Local energies for Rydberg atoms with blockade on a graph of six sites and seven bonds

The bonds ⟨ij⟩ are 1–2, 1–3, 2–3, 3–4, 3–5, 3–6, 5–6. Each atom is 0 or 1 (excited, at energy δ), and bonded atoms are never both excited. Each allowed flip has amplitude −g. Enclose the lowest eigenvalue E₀ for
  (a) g = 1; δ = −1
  (b) g = 1; δ = 1
  (c) g = 2; δ = −3

Bounds are rounded outwards (lower ones down, upper ones up). Percentages come from the rounded numbers as printed.

(a) No off-diagonal element is positive, so by Perron–Frobenius some ground state is nonnegative and has every symmetry. Up to the site permutations (1 5 2 6) and (1 2), the amplitudes (with their weights) are ψ₁ on 000000 (1), ψ₂ on 100000 (4), ψ₃ on 001000 (1), ψ₄ on 000100 (1), ψ₅ on 100100 (4), ψ₆ on 100010 (4), ψ₇ on 100110 (4). The weight w counts the configurations that share an amplitude. H is symmetric for the squared norm Σ wψ², and ⟨H⟩ = Σ wψ(Hψ)/Σ wψ². On the amplitudes, H acts as
  (Hψ)₁ = −4ψ₂ − ψ₃ − ψ₄
  (Hψ)₂ = −ψ₁ − ψ₂ − ψ₅ − 2ψ₆
  (Hψ)₃ = −ψ₁ − ψ₃
  (Hψ)₄ = −ψ₁ − ψ₄ − 4ψ₅
  (Hψ)₅ = −ψ₂ − ψ₄ − 2ψ₅ − 2ψ₇
  (Hψ)₆ = −2ψ₂ − 2ψ₆ − ψ₇
  (Hψ)₇ = −2ψ₅ − ψ₆ − 3ψ₇
The row sums are −6, −5, −2, −6, −6, −5, −6, so E₀ ≥ −6 (Gershgorin).

For any positive ψ, the lowest level is a weighted average of the entry-by-entry ratios Hψ/ψ, as the overlap of ψ with that nonnegative ground state shows. So the least ratio is a lower bound (Barta), while ⟨H⟩ is an upper bound. ψ = (3, 3, 1, 4, 4, 3, 4) gives Hψ = (−17, −16, −4, −23, −23, −16, −23), with ratios of about −5.67, −5.33, −4, −5.75, −5.75, −5.33, −5.75. The least gives E₀ ≥ −23/4 = −5.75, and ⟨H⟩ = (−51 − 192 − 4 − 92 − 368 − 192 − 368)/(9 + 36 + 1 + 16 + 64 + 36 + 64) = −1267/226 ≤ −5.6061.

ψ = (13, 12, 3, 19, 19, 12, 19) gives Hψ = (−70, −68, −16, −108, −107, −67, −107), with ratios of about −5.38, −5.67, −5.33, −5.68, −5.63, −5.58, −5.63. The least gives E₀ ≥ −108/19 ≥ −5.6843, and ⟨H⟩ = (−910 − 3264 − 48 − 2052 − 8132 − 3216 − 8132)/(169 + 576 + 9 + 361 + 1444 + 576 + 1444) ≤ −5.6243.

ψ = (54, 52, 12, 84, 83, 52, 83) gives Hψ = (−304, −293, −66, −470, −468, −291, −467), with ratios of about −5.63, −5.63, −5.5, −5.60, −5.64, −5.60, −5.63. The least gives E₀ ≥ −468/83 ≥ −5.6386, and ⟨H⟩ = (−16416 − 60944 − 792 − 39480 − 155376 − 60528 − 155044)/(2916 + 10816 + 144 + 7056 + 27556 + 10816 + 27556) ≤ −5.6249.

Hence −5.6386 ≤ E₀ ≤ −5.6249, a gap of 0.52% of the trial energy's depth below the best unsymmetrized configuration (at −3). Numerically (uncertified) E₀ ≈ −5.6250, so the lower bound has over 99% of the slack.

(b) Now
  (Hψ)₁ = −4ψ₂ − ψ₃ − ψ₄
  (Hψ)₂ = −ψ₁ + ψ₂ − ψ₅ − 2ψ₆
  (Hψ)₃ = −ψ₁ + ψ₃
  (Hψ)₄ = −ψ₁ + ψ₄ − 4ψ₅
  (Hψ)₅ = −ψ₂ − ψ₄ + 2ψ₅ − 2ψ₇
  (Hψ)₆ = −2ψ₂ + 2ψ₆ − ψ₇
  (Hψ)₇ = −2ψ₅ − ψ₆ + 3ψ₇
The row sums are −6, −3, 0, −4, −2, −1, 0, so E₀ ≥ −6.

ψ = (4, 2, 1, 3, 2, 1, 1) gives Hψ = (−12, −6, −3, −9, −3, −3, −2), with ratios −3, −3, −3, −3, −1.5, −3, −2. The least gives E₀ ≥ −3, and ⟨H⟩ = (−48 − 48 − 3 − 27 − 24 − 12 − 8)/(16 + 16 + 1 + 9 + 16 + 4 + 4) = −85/33 ≤ −2.5757.

ψ = (17, 8, 5, 10, 5, 4, 3) gives Hψ = (−47, −22, −12, −27, −14, −11, −5), with ratios of about −2.76, −2.75, −2.4, −2.7, −2.8, −2.75, −1.67. The least gives E₀ ≥ −14/5 = −2.8, and ⟨H⟩ = (−799 − 704 − 60 − 270 − 280 − 176 − 60)/(289 + 256 + 25 + 100 + 100 + 64 + 36) = −27/10 = −2.7.

ψ = (79, 37, 22, 45, 22, 18, 11) gives Hψ = (−215, −100, −57, −122, −60, −49, −29), with ratios of about −2.72, −2.70, −2.59, −2.71, −2.73, −2.72, −2.64. The least gives E₀ ≥ −30/11 ≥ −2.7273, and ⟨H⟩ = (−16985 − 14800 − 1254 − 5490 − 5280 − 3528 − 1276)/(6241 + 5476 + 484 + 2025 + 1936 + 1296 + 484) ≤ −2.7094.

Hence −2.7273 ≤ E₀ ≤ −2.7094, a gap of 0.66% of the trial energy's depth below the best unsymmetrized configuration (at 0). Numerically E₀ ≈ −2.7096, so the lower bound has 99% of the slack.

(c) Now
  (Hψ)₁ = −8ψ₂ − 2ψ₃ − 2ψ₄
  (Hψ)₂ = −2ψ₁ − 3ψ₂ − 2ψ₅ − 4ψ₆
  (Hψ)₃ = −2ψ₁ − 3ψ₃
  (Hψ)₄ = −2ψ₁ − 3ψ₄ − 8ψ₅
  (Hψ)₅ = −2ψ₂ − 2ψ₄ − 6ψ₅ − 4ψ₇
  (Hψ)₆ = −4ψ₂ − 6ψ₆ − 2ψ₇
  (Hψ)₇ = −4ψ₅ − 2ψ₆ − 9ψ₇
The row sums are −12, −11, −5, −13, −14, −12, −15, so E₀ ≥ −15.

ψ = (1, 1, 1, 2, 2, 1, 2) gives Hψ = (−14, −13, −5, −24, −26, −14, −28), with ratios −14, −13, −5, −12, −13, −14, −14. The least gives E₀ ≥ −14, and ⟨H⟩ = (−14 − 52 − 5 − 48 − 208 − 56 − 224)/(1 + 4 + 1 + 4 + 16 + 4 + 16) = −607/46 ≤ −13.1956.

ψ = (8, 9, 2, 15, 17, 11, 20) gives Hψ = (−106, −121, −22, −197, −230, −142, −270), with ratios of about −13.25, −13.44, −11, −13.13, −13.53, −12.91, −13.5. The least gives E₀ ≥ −230/17 ≥ −13.5295, and ⟨H⟩ = (−848 − 4356 − 44 − 2955 − 15640 − 6248 − 21600)/(64 + 324 + 4 + 225 + 1156 + 484 + 1600) ≤ −13.4018.

ψ = (31, 35, 6, 59, 69, 41, 81) gives Hψ = (−410, −469, −80, −791, −926, −548, −1087), with ratios of about −13.23, −13.4, −13.33, −13.41, −13.42, −13.37, −13.42. The least gives E₀ ≥ −926/69 ≥ −13.4203, and ⟨H⟩ = (−12710 − 65660 − 480 − 46669 − 255576 − 89872 − 352188)/(961 + 4900 + 36 + 3481 + 19044 + 6724 + 26244) ≤ −13.4086.

Hence −13.4203 ≤ E₀ ≤ −13.4086, a gap of 0.27% of the trial energy's depth below the best unsymmetrized configuration (at −9). Numerically E₀ ≈ −13.4087, so the lower bound has over 99% of the slack.